Magnetization steps of spins 3/2 on a tetrahedron with a bridging site beside each edge

All 10 sites have spin s = 3/2. H = Σ J Sᵢ·Sⱼ over 18 bonds:
J = 2 on 1–2, 1–3, 1–4, 2–3, 2–4, 3–4
J = 1 on 1–5, 1–6, 1–7, 2–5, 2–8, 2–9, 3–6, 3–8, 3–10, 4–7, 4–9, 4–10
Bound the lowest energy E(S) of each total spin. With M the total Sᶻ, which M are provably the ground state's in H − hM?

Bounds on E(S) are rounded outwards (lower ones down, upper ones up), and the largest ε is rounded up. Gaps, steps and percentages come from the printed numbers.

The polarized state has E(15) = 6×4.5 + 12×2.25 = 54. A magnon Σ uᵢS⁻ᵢ lowers this by ε if εuᵢ = Σⱼ J sⱼ(uᵢ − uⱼ). Here Σⱼ J sⱼ is 13.5 on {1,2,3,4} and 3 on {5…10}, which leads to ε(ε − 3)²(ε − 15/2)(ε² − (39/2)ε + 45)³ = 0. The largest ε is the top root of ε² − (39/2)ε + 45, just under 16.8255 (3-fold). With each spin split into 2s spins 1/2, magnons are bosons whose hard cores and SᶻSᶻ repulsion (J > 0) only raise the energy, so E(15 − k) ≥ 54 − 16.8255k, and ε is the saturation field.

For S = 9, split H − 7.75M into solvable pieces, whose minima add up to a lower bound. S(A) sums the spins on the sites A, and a ⊗ b → c gives the sizes of two spins and of their sum. M′ is a piece's own M:
  0.7 S₁·S(5,6,7) − 3.5M′ is least at 3/2 ⊗ 9/2 → 4: 0.7×(−4.25) − 3.5×4 = −16.975; likewise S₂·S(5,8,9), S₃·S(6,8,10) and S₄·S(7,9,10)
  0.15 S(1,2,5)² − 0.75M′ is least at spin 3/2: 0.15×3.75 − 0.75×(3/2) = −0.5625; likewise S(1,3,6)², S(1,4,7)², S(2,3,8)², S(2,4,9)² and S(3,4,10)²
  0.85 S(1,2,3,4)² − 2M′ is least at spin 1: 0.85×2 − 2×1 = −0.3
Bonds in several pieces get their full J: 1.7 + 0.3 = 2 on 1–2; 0.7 + 0.3 = 1 on 1–5 (and bonds equivalent by symmetry). The pieces' fields total 3.5 + 2 + 3×0.75 = 7.75 on 1, 2, 3, 4; 2×3.5 + 0.75 = 7.75 on 5…10. Subtract the squares' s(s+1) terms, 22.875. The sum is −4×16.975 − 6×0.5625 − 0.3 − 22.875 = −94.45, so at M = S, E(S) ≥ −94.45 + 7.75S.

A moment bound minimizes ⟨H⟩ requiring only ⟨O†O⟩ ≥ 0 for spin polynomials O of a given degree (at degree 3, scalars and vectors on connected sites), and that S² acts as S(S+1) in the moments used. From degree 2 it also uses two facts about a sector's lowest state: ⟨[H, Sᵢ·Sⱼ×Sₖ]⟩ = 0, and ⟨[O, [H, O]]⟩ ≥ 0 for O = Σ c Sᵢ·Sⱼ. At S = 9 the sizes are 5 (<0.1 s), 69 (0.1 s) and 372 (0.6 s) moments. Certified bounds on E(S), with the pieces retuned for each S:
S | multiplets | magnons ≥ | pieces ≥ | degree 1 ≥ | degree 2 ≥ | degree 3 ≥ | trial ≤
14 | 9 | 37.174 | 36.000 | 7.573 | 37.112 | 37.174 | 37.175
13 | 45 | 20.349 | 20.000 | −3.624 | 22.195 | 22.268 | 22.276
12 | 165 | 3.523 | 6.000 | −12.934 | 9.236 | 9.313 | 9.405
11 | 485 | −13.302 | −6.000 | −20.426 | −1.781 | −1.645 | −1.552
10 | 1197 | −30.128 | −15.813 | −26.222 | −10.886 | −10.642 | −10.459
9 | 2553 | −46.953 | −24.667 | −30.525 | −18.123 | −17.663 | −17.473
8 | 4785 | −63.779 | −31.688 | −33.627 | −23.301 | −22.555 | −22.096
7 | 7965 | −80.604 | −36.000 | −35.848 | −26.616 | −25.804 | −25.192
6 | 11,845 | −97.430 | −39.000 | −37.454 | −28.751 | −27.914 | −26.959
5 | 15,753 | −114.255 | −39.000 | −38.632 | −30.002 | −29.234 | −28.107
4 | 18,657 | −131.081 | −39.000 | −39.498 | −30.719 | −30.033 | −28.832
3 | 19,425 | −147.906 | −39.000 | −40.127 | −31.147 | −30.519 | −29.389
2 | 17,225 | −164.732 | −39.000 | −40.567 | −31.408 | −30.807 | −29.853
1 | 11,925 | −181.557 | −39.000 | −40.846 | −31.530 | −30.936 | −30.222
0 | 4269 | −198.383 | −39.000 | −40.981 | −31.491 | −30.893 | −30.458

Relative to the spectrum's width, about 54 + 30.458 = 84.458, the worst gaps to the trial energies are 199% for magnons (at S = 0), 14% for pieces (at S = 6), 35% for degree 1 (at S = 14), 2.2% for degree 2 (at S = 5) and 1.4% for degree 3 (at S = 4).

M = S is lowest wherever its trial energy − hS is below the lower bound − hS′ of every other spin S′. That proves these steps below saturation:
  M = 8 between h = −22.096 + 25.804 = 3.708 and −17.663 + 22.096 = 4.433
  M = 9 between h = −17.473 + 22.555 = 5.082 and −10.642 + 17.473 = 6.831
  M = 10 between h = −10.459 + 17.663 = 7.204 and −1.645 + 10.459 = 8.814
  M = 11 between h = −1.552 + 10.642 = 9.09 and 9.313 + 1.552 = 10.865
  M = 12 between h = 9.405 + 1.645 = 11.05 and 22.268 − 9.405 = 12.863
  M = 13 between h = 22.276 − 9.313 = 12.963 and 37.174 − 22.276 = 14.898
  M = 14 between h = 37.175 − 22.268 = 14.907 and 54 − 37.175 = 16.825
The widest of these, at 13/15 of the full M, spans 12% of the saturation field. The table leaves M = 0, 1, 2, 3, 4, 5, 6 and 7 undecided.